Extinction rate of a population with double branching, gap filling and death by isolation

Each site of an infinite chain is empty (0) or holds a particle (1). Strings of adjacent sites change as follows:
1 → 0 at rate 1
010 → 111 at rate 1.5
101 → 111 at rate 1.5
010 → 000 at rate 0.75
Bound the gap α above the empty state: the supremum of the rates at which the mean particle number decays exponentially from every finite start.

Bounds are rounded outwards (lower ones down, upper ones up). The percentage width comes from the printed bounds.

Let [w] count the occurrences of a pattern w, with * for any site, and let a prime denote the expected rate of change. Empty sites can be eliminated, as in [10] = [1] − [11]. Then
[1]′ = 1.25[1] − 4.5[11] + 1.5[1*1] + 0.75[111]
[11]′ = 3[1] − 8[11] + 6[1*1] − 3[111] − 1.5[1*11] − 1.5[11*1] + 3[1111]
[111]′ = 1.5[1] − 3[11] + 4.5[1*1] − 6[111] + 1.5[1*11] + 1.5[11*1] − 3[1111] − 3[11*11] + 3[11111]

Lower bounds. These equations need not close. It is enough to find a combination F, at least a multiple of the particle number, with F′ ≤ −γF in every finite configuration; then α ≥ γ.
- F = [1] has F′ = 1.25[1] − 4.5[11] + 1.5[1*1] + 0.75[111]. On the configurations 1, 11, 101, 111, 1001, 1011, 1101, 1111, −F′/F is −1.25, 1.00, −2.00, 1.00, −1.25, −0.25, −0.25, 1.00. In general −F′ + 2.75F = 3.75[11] + 1.5[001] + 2.25[011] ≥ 0, which does not show decay.
- F = 50[1] − 23[11] = 27[1] + 23[01] has F′ = −6.5[1] − 41[11] − 63[1*1] + 106.5[111] + 34.5[1*11] + 34.5[11*1] − 69[1111]. On the configurations 1, 11, 101, 111, 1001, 1011, 1101, 1111, −F′/F is 0.13, 0.70, 0.76, 0.56, 0.13, 0.70, 0.70, 0.47. In general −F′ − 0.13F = 0.49[11] + 9[011] + 28.5[101] + 34.5[0011] + 34.5[0101] ≥ 0, so α ≥ 0.13.
- F = 15[1] − 9[11] + 2[111] = 8[1] + 5[01] + 2[010] has F′ = −5.25[1] − 1.5[11] − 22.5[1*1] + 26.25[111] + 16.5[1*11] + 16.5[11*1] − 33[1111] − 6[11*11] + 6[11111]. On the configurations 1, 11, 101, 111, 1001, 1011, 1101, 1111, −F′/F is 0.35, 0.57, 1.10, 0.52, 0.35, 0.65, 0.65, 0.49. In general −F′ − 0.35F = 0.15[11] + 0.05[111] + 4.5[0011] + 10.5[0101] + 6[1010] + 6[01010] ≥ 0, so α ≥ 0.35.

Upper bounds. Ending the process once its particles span more than 3 sites only speeds the decay. The shapes 1, 11, 101, 111 then have the generator G = [[−3.25,0,0,1.5], [2,−2,0,0], [3.5,0,−8,1.5], [0,2,1,−3]]. The vector f = (33, 51, 27, 56) has −Gf = (23.25, 36, 16.5, 39) ≤ 0.706f, so α ≤ 0.706. Widths 2, 4, 6, 9, 12 with f optimized give 2.00, 0.574, 0.5337, 0.52776, 0.52746 (the last in 4 s).

An F with F′ ≥ −γF likewise gives α ≤ γ. Linear programs over the patterns up to each length, verified in integers, give:
length | α ≥ | α ≤ | seconds
1 | fails (≈ −2.8) | 1.00 | 0.2
2 | 0.138 | 0.758 | 0.2
3 | 0.361 | 0.622 | 0.2
4 | 0.475 | 0.552 | 0.2
5 | 0.507 | 0.5341 | 0.4
6 | 0.5206 | 0.52754 | 0.7
8 | 0.52682 | 0.52745 | 14

So 0.52682 ≤ α ≤ 0.52745, a width of 0.12% of the upper bound. Of the lengths tried, 2 is the first to prove exponential extinction.